12 repelling beads joined by 22 springs

Classical beads a to l move in three dimensions. Each of the springs ab, ai, al, bc, bh, bi, cd, cg, ch, de, dl, ef, ek, el, fg, fj, fk, gh, hi, ij, jk, kl has the energy r²/2, and each of the 66 pairs of beads adds 1/r³, r being their distance. Springs can cross. Enclose the lowest energy E₀.

Bounds are rounded outwards (lower ones down, upper ones up), the best c down, and energies in other dimensions up. Gaps come from the printed bounds.

For any w > 0, 1/r³ ≥ m(w) − wr²/2 with m = (5/2)(w/3)^(3/5), and equality at w = 3/r⁵. Giving each pair a weight w leaves Σ m(w) plus a quadratic form in the positions, with the matrix Ω = L − L(w), where L is the springs' graph Laplacian and L(w) that of the weights. So Ω ⪰ 0 proves E₀ ≥ Σ m(w).

Equal weights. The degrees are 3, 4, 4, 3, 4, 4, 3, 4, 4, 3, 4, 4, and det(λ − L) = λ(λ − 4)(λ − 6)(λ³ − 10λ² + 28λ − 20)(λ³ − 12λ² + 44λ − 46)². Its lowest nonzero root, 1.09679, must cover the eigenvalue 12w of L(w), so w = 0.09139 (rounded down) and E₀ ≥ 20.31.

Paths. There are 22, 30, 14 pairs at graph distances D = 1, 2, 3. Try w = c/D⁵. By Cauchy–Schwarz a pair's r² is at most D times the sum of r² along a shortest path, so it loads each spring there by c/D⁴, shared equally among such paths. The loads, divided by c, are
al cd fg ij: 1 + 5/16 + 3/81 = 1.3495
bc ef hi kl: 1 + 3/16 + (11/6)/81 = 1.2101
ab de gh jk: 1 + (5/2)/16 + 2/81 = 1.1809
ai cg dl fj: 1 + (5/2)/16 + (5/3)/81 = 1.1768
bi ch el fk: 1 + (3/2)/16 + (3/2)/81 = 1.1123
bh ek: 1 + 1/16 + 1/81 = 1.0748
Loads up to 1 keep Ω ⪰ 0, so c ≈ 0.7410. The unrounded c gives m ≈ 1.0803, 0.1350, 0.0400 and E₀ ≥ 28.37. Testing Ω directly allows c = 0.8369, for 30.52.

Free weights. E is convex in the Gram matrix of the beads, so its minimum in 11 dimensions is easy to find, and its unrounded distances give the best w, here rounded down.
pairs | D | r | w | m
ab de gh jk | 1 | 1.306 | 0.789 | 1.1218
ai cg dl fj | 1 | 1.336 | 0.705 | 1.0485
al cd fg ij | 1 | 1.405 | 0.547 | 0.9005
bc ef hi kl | 1 | 1.352 | 0.663 | 1.0106
bh ek | 1 | 1.246 | 0.998 | 1.2917
bi ch el fk | 1 | 1.284 | 0.858 | 1.1797
ac df gi jl | 2 | 2.134 | 0.0677 | 0.2571
ad aj dg gj | 2 | 2.121 | 0.0698 | 0.2618
ae bj dh gk | 2 | 2.485 | 0.0316 | 0.1627
ah bg dk ej | 2 | 2.202 | 0.0579 | 0.2340
ak bd eg hj | 2 | 2.170 | 0.0623 | 0.2445
bl ce fh ik | 2 | 2.230 | 0.0544 | 0.2254
cf cl fi il | 2 | 2.191 | 0.0593 | 0.2374
ci fl | 2 | 2.049 | 0.083 | 0.2905
af cj di gl | 3 | 2.638 | 0.0234 | 0.1359
ag dj | 3 | 2.784 | 0.0179 | 0.1157
be bk eh hk | 3 | 2.879 | 0.0151 | 0.1045
bf ck ei hl | 3 | 2.742 | 0.0193 | 0.1211
Ω has the diagonal 0.559, 0.436, 0.861, 0.559, 0.436, 0.861, 0.559, 0.436, 0.861, 0.559, 0.436, 0.861, and exact elimination finds only the positive pivots 0.559, 0.357, 0.580, 0.274, 0.314, 0.550, 0.162, 0.007, 0.123, 0.008, 0.006. So E₀ ≥ 32.377. Weights of 14 digits (0.01 s) give 32.395975, and with the best of 150 descents in 3D,
32.395975 ≤ E₀ ≤ 32.395976.

Relative to the upper bound, the gap is 37% with equal weights, 12% with paths, 5.8% with the best c and under 0.0001% with free weights. The relaxed optimum spans 3 dimensions (numerically), with Σx² = 10.8, 6.75, 6.75 along its principal axes. The best energies found in 1D (83.5405) and in 2D (38.6921) obey the same bound.